Inner projections for two particles on a sphere, with Lorentzian repulsion

Two spin-½ fermions on the surface of a sphere in ℝ³ have H = −½(∇₁² + ∇₂²) + V, with V = 2/(1 + r²) along the chord r, for unit radius. E is the lowest level of symmetry ¹D°, whose states are functions of r times (x₁y₂ − x₂y₁)(z₁ − z₂) + (x₁z₂ − x₂z₁)(y₁ − y₂).

Bounds are rounded outwards (lower ones down, upper ones up). Gaps come from the printed numbers.

Write the state as f(r) times the free state with orbital momenta 1 and 2. On f, H = 4 + K + V, and means ⟨…⟩ have the weight r⁵(4 − r²) on [0, 2]. Here Krᵏ = ¼k(k + 8) rᵏ − k(k + 4) rᵏ⁻², so Kr² = −12 + 5r² and Kr³ = −21r + (33/4)r³. Its levels are 0, 5, 12, … ⟨Krᵏ⟩ = 0 and ⟨r⟩ = 32/21 give ⟨r²⟩ = 12/5, ⟨r³⟩ = 128/33, ⟨r⁴⟩ = 32/5, ⟨r⁵⟩ = 1536/143, ⟨r⁶⟩ = 128/7, ⟨r⁷⟩ = 2048/65 and ⟨r⁸⟩ = 384/7.

Schwarz's inequality gives V ≥ |g⟩⟨g|/⟨g²/V⟩ for any g. Choosing g = (K − ε)f makes this weaker repulsion solvable: it lifts as many of K's levels above ε as the quadratic form G = ⟨fg⟩ + ⟨g²/V⟩ has negative directions. Try f = 1, with Kf = 0 and 1/V = (1 + r²)/2:
⟨(1 + r²)f²⟩ = ⟨1 + r²⟩ = 1 + 12/5 = 17/5.
So G = (17/10)ε² − ε, negative from 0 to 0.588. Hence E − 4 ≥ 0.588.

At ε = 0.623, one level must be lifted:
f = 1 + 0.1r² − 0.024r³
g = −1.823 + 0.504r + 0.4377r² − 0.183048r³
⟨fg⟩ ≈ −0.8132546
⟨g²/V⟩ ≈ 0.8132034.
G ≈ −0.0000512 < 0, so E − 4 ≥ 0.623. Bazley's projection on 1, 2, 4, 8 and 16 of K's eigenfunctions gives 0.588, 0.6204, 0.623196, 0.623230971 and 0.623230981.

Building f from the first n of 1, r², r³, …, with Rayleigh–Ritz in the same, encloses E − 4. Gaps are relative to V's shift of this level, about 0.623.
n | lower | upper | gap | time
2 | 0.6204 | 0.6235 | 0.50% | 9 ms
3 | 0.62313 | 0.62324 | 0.018% | 10 ms
4 | 0.62323039 | 0.62323100 | 9.8×10⁻⁵% | 10 ms
6 | 0.623230901 | 0.623230983 | 1.3×10⁻⁵% | 20 ms
So, with Bazley's lower bound, 4.623230981 ≤ E ≤ 4.623230983.